Choosing N-representability conditions beyond P, Q and G: 6 electrons in 6 orbitals of the molecule C=C=NO

The molecule C₂H₃NO (SMILES C=C=NO, with its heavy atoms numbered from the left). Bond lengths in Å: C1–C2 1.29; C2–N 1.22; N–O 1.39. We keep 6 electrons in 6 localized RHF/6-31G orbitals, and freeze the other 24. Filled in the mean field: 1 = σ(C2–N), 2 = σ(N–O), 3 = π(C1–C2). Empty: 4 = π*(C1–C2), 5 = σ*(N–O), 6 = σ*(C2–N).

H = Σ h_pq E_pq + ½ Σ (pq|rs)(E_pq E_rs − δ_qr E_ps), where E_pq = a_p†a_q + b_p†b_q, and a and b annihilate up and down electrons. Our bounds are for this finite model, defined by these rounded integrals, with h_pq = h_qp, (pq|rs) = (qp|rs) = (rs|pq) and all others zero. Repulsion integrals under 15 were replaced by their mean field. All energies are in millihartree.
h11 = −3634, h22 = −3043, h33 = −2068, h44 = −1896, h55 = −2180, h66 = −2054, h12 = −186, h13 = −13, h14 = 16, h15 = −52, h16 = 141, h23 = 126, h24 = 25, h25 = −291, h26 = 70, h34 = 358, h35 = 74, h45 = −41, h46 = −100, h56 = 79
(11|11) = 836, (11|22) = 460, (11|33) = 371, (11|44) = 435, (11|55) = 495, (11|66) = 759, (22|22) = 748, (22|33) = 228, (22|44) = 265, (22|55) = 710, (22|66) = 457, (33|33) = 461, (33|44) = 465, (33|55) = 235, (33|66) = 379, (44|44) = 496, (44|55) = 276, (44|66) = 445, (55|55) = 723, (55|66) = 497, (66|66) = 743
(12|12) = 22, (13|13) = 19, (14|14) = 24, (15|15) = 29, (16|16) = 163, (25|25) = 208, (26|26) = 18, (34|34) = 134, (36|36) = 16, (46|46) = 32, (56|56) = 28
(11|14) = −16, (11|15) = −18, (11|16) = −54, (11|23) = −35, (11|25) = 137, (11|26) = −27, (11|34) = −132, (11|35) = −16, (11|45) = −39, (22|12) = 32, (22|15) = 43, (22|16) = −95, (22|24) = −58, (22|25) = −25, (22|34) = −57, (22|35) = −46, (22|46) = 16, (33|16) = 59, (33|24) = 24, (33|25) = 33, (33|26) = −16, (33|35) = 28, (44|15) = −15, (44|16) = 62, (44|24) = 23, (44|25) = 47, (44|26) = −17, (44|34) = −21, (44|35) = 24, (55|12) = 24, (55|15) = 32, (55|16) = −116, (55|24) = −54, (55|34) = −59, (55|35) = −47, (66|15) = −18, (66|16) = −47, (66|23) = −32, (66|25) = 139, (66|26) = −19, (66|34) = −129, (66|45) = −41
(12|15) = 23, (12|16) = −15, (12|25) = 15, (12|56) = −17, (13|14) = −19, (13|36) = 15, (13|46) = −23, (14|36) = −18, (14|46) = 24, (15|56) = −22, (16|24) = 23, (16|25) = −55, (16|34) = −32, (16|35) = 19, (16|56) = −16, (23|25) = −22, (23|34) = 16, (25|45) = −30, (26|56) = 19, (34|45) = 17, (36|46) = −20

How cheaply can we bound the energy E of the lowest singlet to within 0.5? The variational 2-RDM (two-electron reduced density matrix) lower bound, or bootstrap, is a semidefinite program. Its unknowns are the one- and two-body moments (expectation values), and it minimizes ⟨H⟩ under conditions that the true state meets. The moments that it finds, the minimizer, need not be those of any state. They can be taken real, and averaged over spin rotations. We start with the sum rules ⟨N⟩ = 6, ⟨E_pq N⟩ = 6⟨E_pq⟩ and ⟨S²⟩ = 0, and with ⟨O†O⟩ ≥ 0 for every O that removes two electrons (the P condition), adds two (Q) or moves one (G). At each step we try further conditions, going on to larger ones, up to a limit, if none gains much. We shortlist them by their results, and from that list keep the cheapest that meets the target, or else the cheapest that gains at least nine tenths as much as the best.

For orbital 1, say, α1 = a1†a1, β1 = b1†b1, α1′ = 1 − α1, n1 = E11, m1 = 2 − n1, S1 is its spin, and z1 and s1 project on zero and single occupation. A configuration lists the number of electrons in each orbital. The upper bound comes from a truncated configuration-interaction (CI) trial state, here multireference CISD (up to two electrons moved from 222000 or 220200), at −11352.97. Its main configurations, with their weights rounded down, are 222000 95.1%, 220200 2.9%, 202020 1.1%, 022002 0.24%, 112011 0.10%, 121101 0.08%. We build several such states with the help of full CI, which is affordable here, and pick one with a small error. Full CI also guides the search, by showing how much is left to gain. Numbers are computed in floating point unless they are called proved. Proved bounds are rounded outwards. Unproved energies and gains can be off by 1 in their last digit, as we round them so that they add up. Working uses the printed numbers, an expectation value given without working uses the unrounded moments, and a 0 may be a small number rounded.

Step 1. P, Q and G give −11357.42, which leaves a gap of 4.45. We show a few of the moments, rounded, in units of 10⁻⁴. We mostly pick ones that differ a lot from the trial state's, or that a test below depends on.
moment | meaning | trial state | minimizer
z1 | σ(C2–N) empty | 27 | 38
m2n4 | holes in σ(N–O) times electrons in π*(C1–C2) | 24 | 227
m3n5 | holes in π(C1–C2) times electrons in σ*(N–O) | 35 | 251
n4n5 | electrons in π*(C1–C2) times electrons in σ*(N–O) | 25 | 246
E43² | a pair from π(C1–C2) to π*(C1–C2) | −3428 | −3519
E61² | a pair from σ(C2–N) to σ*(C2–N) | −999 | −1112
E31E64 | electrons from σ(C2–N) to π(C1–C2) and from π*(C1–C2) to σ*(C2–N) | 124 | 190
Against the trial state, the minimizer changes the terms of H that move no electrons by +6.9. Among the others, it saves most on moving a pair from σ(C2–N) to σ*(C2–N) (−1.8), then a pair from π(C1–C2) to π*(C1–C2) (−1.2), then two electrons from σ(C2–N) and σ(N–O) to π*(C1–C2) and σ*(C2–N) (−1.2).
With K = n4 + n5 + n6 electrons excited, ⟨K(K − 1)⟩/⟨K⟩ would be 1 for double excitations alone. It is 1.04 in the trial state and 1.68 in the minimizer, whose excitations come in larger bunches.

Erdahl's T1 condition is ⟨O†O + OO†⟩ ≥ 0 for any sum O of products of three annihilators. The three-body terms cancel. T2 is like T1, but for products of a creator followed by two annihilators. The negative eigenvalues of the whole T1 matrix, over spin orbitals, add up to −707 in those units, with most weight on products of the orbitals 234 (10%), 156 (9%), 146 (7%) and 134 (7%). Those of T2 add up to −3448, led by 4†34 (4%), 2†16 (3%), 5†25 (3%) and 3†34 (3%).

To find the numbered tests, we scan thousands of simple inequalities at the minimizer, and pick a few that it breaks, favouring short ones with a large estimated gain. For contrast, we sometimes add one that it meets.

(1) An orbital that is empty or doubly occupied acts as a spin ½ (Anderson's pseudospin), which adding a pair flips. W = ¼[(n1 − 1)(n2 − 1) + (E12² + E21²)] is a product of the pseudospins of σ(C2–N) and σ(N–O). It is ¼ or −¾ if neither is singly occupied, and otherwise 0. So W ≤ ¼(1 − s1).
⟨¼(1 − s1) − W⟩ = ⟨¼ m2 + ½ z1 − ¼ m1m2 − ½ E21²⟩ = ¼(276) + ½(38) − ¼(79) − ½(67) ≈ 35, so it holds. The trial state gives 63.

(2) This tests the amplitude for moving two electrons from σ(C2–N) and π*(C1–C2) to π(C1–C2) and σ*(C2–N) with the T2 operators u = b1†a1a6 and v = b3†a1a4, writing (u,v) for ⟨u†v + vu†⟩.
(u,u) = ⟨α1β1′α6 + α1′β1α6′⟩ = ⟨α1′ − α1′β1′ − α1′α6 + β1′α6⟩ = 50 − 38 − 48 + 36 = 0
(v,v) = ⟨α1β3′α4 + α1′β3α4′⟩ = ⟨α1′ − α1′β3′ − α1′α4 + β3′α4⟩ = 50 − 24 − 21 + 332 = 337
(u,v) = ⟨−a6†b3†b1a4⟩ = −52
For O = 7u + v, (O,O) = 49(0) + 337 + 14(−52) = −391, which is impossible. The trial state gives 136.

Braces limit O to some orbitals. Three sets in braces give the orbitals for each of O's three factors. Doublet or quartet limits O to that spin. We can ask that a few orbitals have a positive reduced density matrix, with only the electron numbers and spins that the other orbitals can complete. Its higher moments are new unknowns, shared with any other condition on those orbitals.
A condition's cost is its number of Lagrange multipliers: one for an equation or inequality, and r(r + 1)/2 for each spin block with r rows, which makes 2034 for P, Q and G. Its least eigenvalue is that of its matrix at the current minimizer, in the moments' units, with a row for each distinct product of operators. Its gain is the rise in the bound when we add it and solve again. A density matrix has a row for each allowed state. Higher moments are chosen to make the least eigenvalue as large as possible, even where kept conditions share them.
To search for good orbitals for a type of condition, we estimate the gains of many choices, solve with up to three of the most promising, and list the best. Other candidates may just take the orbitals of a numbered test. In all we solve with 16 conditions, and list 6.
condition | cost | least eigenvalue | gain
(2) with any coefficients | 3 | −7.5 | 0.38
T1 on {1,5,6} | 37 | −5.9 | 0.14
T2 on {3,5} | 39 | −2.6 | 0.00
T2 on {1,3}†{1}{4,6} | 46 | −7.6 | 0.38
density matrix of {1,2,6} | 105 | −0.84 | 0.34
doublet T2 on {1,6}†{1,6}{3,4} | 136 | −19 | 0.93
We keep doublet T2 on {1,6}†{1,6}{3,4}, and the gap falls to 3.52.

Step 2. The unit is now 10⁻⁵.
moment | meaning | trial state | minimizer
m1m2 | holes in σ(C2–N) times holes in σ(N–O) | 136 | 913
m2n4 | holes in σ(N–O) times electrons in π*(C1–C2) | 238 | 2432
n4n5 | electrons in π*(C1–C2) times electrons in σ*(N–O) | 249 | 2541
E52² | a pair from σ(N–O) to σ*(N–O) | −21740 | −22323
E51m3 | an electron from σ(C2–N) to σ*(N–O), times holes in π(C1–C2) | 160 | 1807
⟨K(K − 1)⟩/⟨K⟩ is 1.71, against 1.04 in the trial state.

The negative eigenvalues of T1 add up to −7663, led by 234 (10%), 156 (10%), 245 (7%) and 136 (6%). Those of T2 add up to −35229, led by 4†34 (3%), 5†25 (3%), 2†16 (3%) and 4†16 (3%).

(3) W = 3 S2·S5 − 5 S2·S6 vanishes unless σ(N–O) has an unpaired electron. If only orbital 5 has one too, W ≥ −9/4, and if only 6 has, W ≥ −5/4. If both have, W is −½ in the quartet and −3 or 4 in the doublets. So W ≥ −3 s2.
⟨3 s2 + 3 S2·S5 − 5 S2·S6⟩ = 3(151) + 3(−77) − 5(19) = 127, so it holds. The trial state gives 244.

T2′ extends T2 by letting each of its two squares add its own single annihilators, on any of the same orbitals, to O.
(4) This tests the amplitude for moving a pair from σ(C2–N) to σ(N–O) with the T2′ operators u = a1†a2a5, v = b2†b1a5 and w = β3′a2.
(u,u) = ⟨α1′α2α5 + α1α2′α5′⟩ = ⟨α2′ − α1′α2′ + α1′α5 − α2′α5⟩ = 1379 − 226 + 247 − 1358 = 42
(v,v) = ⟨β1β2′α5 + β1′β2α5′⟩ = ⟨β1′ − β1′β2′ − β1′α5 + β2′α5⟩ = 498 − 226 − 254 + 1306 = 1324
(w,w) = ⟨α2β3′ + α2′β3′⟩ = ⟨β3′⟩ = 3370
(u,v) = ⟨a2†b2†b1a1⟩ = 265
(u,w) = ⟨−a5†a1β3′⟩ = −467
(v,w) = 0
For O = 9u − 2v + w, (O,O) = 81(42) + 4(1324) + 3370 − 36(265) + 18(−467) − 4(0) = −5878, which is impossible. The trial state gives 7737. Mixing in 5878/13615 ≈ 43% of the trial state would repair it, so alone it can close at most that much of the gap.

We solve with 37 conditions, and list 12. From a long list like this one we also drop some at random, but never the best of all.
condition | cost | least eigenvalue | gain
(4) alone | 1 | – | 0.08
(4) with any coefficients | 6 | −72 | 0.09
T2 on {3,5} | 39 | −0.24 | 0.00
T2′ on {3,5} | 81 | −0.24 | 0.00
density matrix of {2,4,5} | 105 | −22 | 0.30
density matrix of {2,5,6} | 105 | −14 | 0.15
doublet T2 on {1,2,3,4}†{5}{1,2} | 136 | −110 | 0.13
quartet T1 | 210 | −161 | 0.42
T1 on {1,4,5,6} | 220 | −115 | 0.38
T2′ on {1,4,6} | 606 | −79 | 0.13
T1 on {1,2,4,5,6} | 875 | −177 | 1.18
T2 on {1,2,3,4,5,6}†{2,5}{4,5} | 1074 | −269 | 0.46
We keep T1 on {1,2,4,5,6}, and the gap falls to 2.34.

Step 3. The unit is now 10⁻⁴.
moment | meaning | trial state | minimizer
m1m3 | holes in σ(C2–N) times holes in π(C1–C2) | 15 | 89
m2m3 | holes in σ(N–O) times holes in π(C1–C2) | 18 | 199
m3n5 | holes in π(C1–C2) times electrons in σ*(N–O) | 35 | 223
E52² | a pair from σ(N–O) to σ*(N–O) | −2174 | −2221
E32m1 | an electron from σ(N–O) to π(C1–C2), times holes in σ(C2–N) | 6 | −9
⟨K(K − 1)⟩/⟨K⟩ is 1.58, against 1.04 in the trial state.

The negative eigenvalues of T1 add up to −424, led by 345 (10%), 134 (8%), 346 (8%) and 234 (8%). Those of T2 add up to −1923, led by 4†34 (4%), 3†34 (4%), 3†25 (3%) and 5†34 (3%).

(5) This tests the amplitude for moving an electron from σ(N–O) to π(C1–C2) with the T2 operators u = b3†a1a6, v = b2†a1a6, w = b1†a3a6 and x = b3†a1a4.
(u,u) = ⟨α1β3′α6 + α1′β3α6′⟩ = ⟨α1′ − α1′β3′ − α1′α6 + β3′α6⟩ = 47 − 24 − 41 + 22 = 4
(v,v) = ⟨α1β2′α6 + α1′β2α6′⟩ = ⟨α1′ − α1′β2′ − α1′α6 + β2′α6⟩ = 47 − 12 − 41 + 13 = 7
(w,w) = ⟨β1′α3α6 + β1α3′α6′⟩ = ⟨α3′ − β1′α3′ + β1′α6 − α3′α6⟩ = 335 − 24 + 30 − 22 = 319
(x,x) = ⟨α1β3′α4 + α1′β3α4′⟩ = ⟨α1′ − α1′β3′ − α1′α4 + β3′α4⟩ = 47 − 24 − 23 + 325 = 325
(u,v) = ⟨b3†b2α1′ − b3†b2α6⟩ = −2 − 8 = −10
(u,w) = ⟨−a3†b3†b1a1⟩ = −27
(u,x) = ⟨−a6†a4α1′ + a6†a4β3′⟩ = −3 + 23 = 20
(v,w) = ⟨−a3†b2†b1a1⟩ = −3
(v,x) = ⟨−a6†b3†b2a4⟩ = 5
(w,x) = 0
For O = 13u + 9v + w − x, (O,O) = 169(4) + 81(7) + 319 + 325 + 234(−10) + 26(−27) − 26(20) + 18(−3) − 18(5) − 2(0) = −1819, which is impossible. The trial state gives 632.

(6) X = α4 + α6 − α1′ takes integer values, so X(X − 1) ≥ 0.
⟨½X(X − 1)⟩ = ⟨α1′ − α1′α4 − α1′α6 + α4α6⟩ = 46.8 − 23 − 41.1 + 17.9 = 0.6, so it holds. The trial state gives 1.36.

Occupation probabilities are only the diagonal of a density matrix: each pattern of up and down electrons on the orbitals gets a nonnegative probability.
We solve with 19 conditions, and list 10.
condition | cost | least eigenvalue | gain
(6) alone | 1 | – | 0.00
(5) with any coefficients | 10 | −8.1 | 0.07
occupation probabilities of {2,3,5} | 36 | 0.04 | 0.00
quartet T1 | 210 | −9.4 | 0.16
T2 on {1,2,3}†{1,3}{4,6} | 378 | −11 | 0.11
density matrix of {2,3,4,5} | 860 | −1.4 | 0.72
T1 on {1,2,3,4,5} | 875 | −16 | 0.47
T2 on {2,3,5}†{1,3,4}{1,4,6} | 1074 | −13 | 0.18
T2 on {1,2,3,4,5,6}†{2,5}{4,5} | 1074 | −10 | 0.19
doublet T2 on {1,2,5,6}†{3,4}{2,3,4,5} | 1176 | −14 | 0.21
We keep the density matrix of {2,3,4,5}, and the gap falls to 1.62.

Step 4.
moment | meaning | trial state | minimizer
m1m3 | holes in σ(C2–N) times holes in π(C1–C2) | 15 | 63
m1n4 | holes in σ(C2–N) times electrons in π*(C1–C2) | 18 | 64
m3n6 | holes in π(C1–C2) times electrons in σ*(C2–N) | 18 | 63
E52² | a pair from σ(N–O) to σ*(N–O) | −2174 | −2223
E61² | a pair from σ(C2–N) to σ*(C2–N) | −999 | −1045
Against the trial state, the minimizer changes the terms of H that move no electrons by +4.14. Among the others, it saves most on moving a pair from σ(N–O) to σ*(N–O) (−1.01), then a pair from σ(C2–N) to σ*(C2–N) (−0.76), then a pair from π(C1–C2) to π*(C1–C2) (−0.73).
⟨K(K − 1)⟩/⟨K⟩ is 1.22, against 1.04 in the trial state.

The negative eigenvalues of T1 add up to −247, led by 346 (11%), 134 (11%), 125 (9%) and 256 (8%). Those of T2 add up to −1000, led by 1†34 (4%), 4†34 (4%), 6†34 (3%) and 1†25 (3%).

We solve with 15 conditions, and list 6.
condition | cost | least eigenvalue | gain
T2 on {1,2} | 39 | 6.4 | 0.00
density matrix of {1,3,4} | 105 | −0.19 | 0.03
T1 on {1,2,3,4,5} | 875 | −5.8 | 0.10
T2 on {1,3,4,5,6}†{1,6}{3,4} | 1030 | −2.7 | 0.19
T1 on {1,6}{1,2,3,4}{3,4,5,6} | 1126 | −9.7 | 0.44
doublet T2 on {1,4,6}†{3,4}{1,3,4,5,6} | 1176 | −6.1 | 0.26
We keep T1 on {1,6}{1,2,3,4}{3,4,5,6}, and the gap falls to 1.18.

Step 5.
moment | meaning | trial state | minimizer
m1n5 | holes in σ(C2–N) times electrons in σ*(N–O) | 18 | 45
m2n6 | holes in σ(N–O) times electrons in σ*(C2–N) | 14 | 37
n5n6 | electrons in σ*(N–O) times electrons in σ*(C2–N) | 13 | 36
E52² | a pair from σ(N–O) to σ*(N–O) | −2174 | −2214
E61² | a pair from σ(C2–N) to σ*(C2–N) | −999 | −1037

The negative eigenvalues of T1 add up to −42, led by 125 (11%), 134 (10%), 234 (9%) and 256 (7%). Those of T2 add up to −263, led by 4†34 (4%), 1†34 (4%), 1†25 (4%) and 3†16 (3%).

We solve with 17 conditions, and list 9.
condition | cost | least eigenvalue | gain
T1 on {1,2,3,4} | 220 | −0.19 | 0.00
T2 on {1,2,3} | 423 | 1.5 | 0.00
T2 on {1,6}†{1,3,4}{3,4,5,6} | 991 | −0.46 | 0.02
T1 on {1,2,6}{1,3,5}{4,5,6} | 1099 | −2.4 | 0.05
doublet T2 on {1,4,6}†{3,4}{1,3,4,5,6} | 1176 | −1.0 | 0.03
density matrices of {1,2,3,6} and {1,3,4,6} | 1720 | −0.06 | 0.20
all of T1 | 2695 | −3.7 | 0.31
quartet T2 on {1,2,3,4,5}†{1,3,4,5,6}{2,3,4,5,6} | 2850 | −3.1 | 0.17
T2 on {1,2,3,5,6}†{1,3,4}{3,4,6} | 2950 | −1.6 | 0.08
The last addition has cut the gain of doublet T2 on {1,4,6}†{3,4}{1,3,4,5,6} from 0.26 to 0.03. We keep all of T1, and the gap falls to 0.87.

Step 6.
moment | meaning | trial state | minimizer
m1m3 | holes in σ(C2–N) times holes in π(C1–C2) | 15 | 30
m1n5 | holes in σ(C2–N) times electrons in σ*(N–O) | 18 | 35
n5n6 | electrons in σ*(N–O) times electrons in σ*(C2–N) | 13 | 28
E52² | a pair from σ(N–O) to σ*(N–O) | −2174 | −2208
E61² | a pair from σ(C2–N) to σ*(C2–N) | −999 | −1029

The whole T1 matrix has hardly any negative part. The negative eigenvalues of T2 add up to −87, led by 4†34 (8%), 6†16 (5%), 1†25 (4%) and 4†44 (4%).

We solve with 16 conditions, and list 9.
condition | cost | least eigenvalue | gain
occupation probabilities of {1,2,3} | 36 | 0.21 | 0.00
quartet T1 | 210 | 0 | 0.00
density matrices of {1,2,3,6} and {1,3,4,6} | 1720 | −0.03 | 0.10
T2 on {1,3,4,6} | 2380 | −0.55 | 0.01
doublet T2 on {1,5,6}†{1,3,4,5,6}{1,3,4,5,6} | 2850 | −0.57 | 0.01
T2 on {1,2,4,5,6}†{1,3,4}{3,4,5,6} | 6085 | −1.2 | 0.07
doublet T2 on {1,4,5,6}†{1,2,4,6}{3,4,5,6} | 6328 | −1.2 | 0.05
T2′ on {1,2,4,5,6}†{1,2,3,6}{1,2,3,4,6} | 10053 | −4.0 | 0.22
T2′ on {1,2,3,4,6} | 10455 | −0.97 | 0.06
We keep T2′ on {1,2,4,5,6}†{1,2,3,6}{1,2,3,4,6}, and the gap falls to 0.65.

Step 7.
moment | meaning | trial state | minimizer
n5 | electrons in σ*(N–O) | 268 | 277
m1n5 | holes in σ(C2–N) times electrons in σ*(N–O) | 18 | 28
n5n6 | electrons in σ*(N–O) times electrons in σ*(C2–N) | 13 | 22
E52² | a pair from σ(N–O) to σ*(N–O) | −2174 | −2207
E61² | a pair from σ(C2–N) to σ*(C2–N) | −999 | −1025
Against the trial state, the minimizer changes the terms of H that move no electrons by +1.96. Among the others, it saves most on moving a pair from σ(N–O) to σ*(N–O) (−0.68), then a pair from σ(C2–N) to σ*(C2–N) (−0.43), then two electrons from σ(C2–N) and σ(N–O) to σ*(N–O) and σ*(C2–N) (−0.24).

The negative eigenvalues of T2 add up to −28, led by 2†25 (7%), 5†25 (6%), 1†25 (6%) and 4†34 (4%).

We solve with 10 conditions, and list 6.
condition | cost | least eigenvalue | gain
occupation probabilities of {1,2,3} | 36 | 0.18 | 0.00
density matrices of {1,2,3,4} and {1,2,3,5} | 1720 | −0.01 | 0.04
T2 on {1,2,3,4} | 2380 | 1.6 | 0.00
T2 on {1,2,4,5,6}†{1,2,3,4,5}{1,2,3,4,5,6} | 18250 | −0.94 | 0.05
all of T2 | 27531 | −1.8 | 0.29
all of T2′ | 30201 | −5.1 | 0.29
We keep all of T2, and the gap falls to 0.36.

These seven additions cost 43276, and meet the target. Leaving out each addition in turn would lose 0.00, 0.00, 0.00, 0.00, 0.00, 0.00 and 0.29. So T2′ on {1,2,4,5,6}†{1,2,3,6}{1,2,3,4,6}, the costliest that the target can spare, could now be dropped, which would save 10053 and leave a gap of 0.36. For comparison, P, Q and G would leave 1.11 with all of T1 at a cost of 2695, or 0.36 with all of T2′ at a cost of 30201.

For the conditions that we kept, the Lagrange multipliers write H as a constant plus terms with nonnegative expectation values (a sum-of-squares certificate, too long to print). Rounding them and the trial state, checking in exact arithmetic and rounding the result outwards proves −11353.33 ≤ E ≤ −11352.96.
Evaluating the certificate in the trial state shows where the remaining gap is, rounded so as to add up: 0.01 in P, 0.01 in Q, 0.05 in G and 0.29 in all of T2. The other conditions have under 0.01 each. Full CI gives −11353.28, so 0.31 of the gap is the trial state's own error.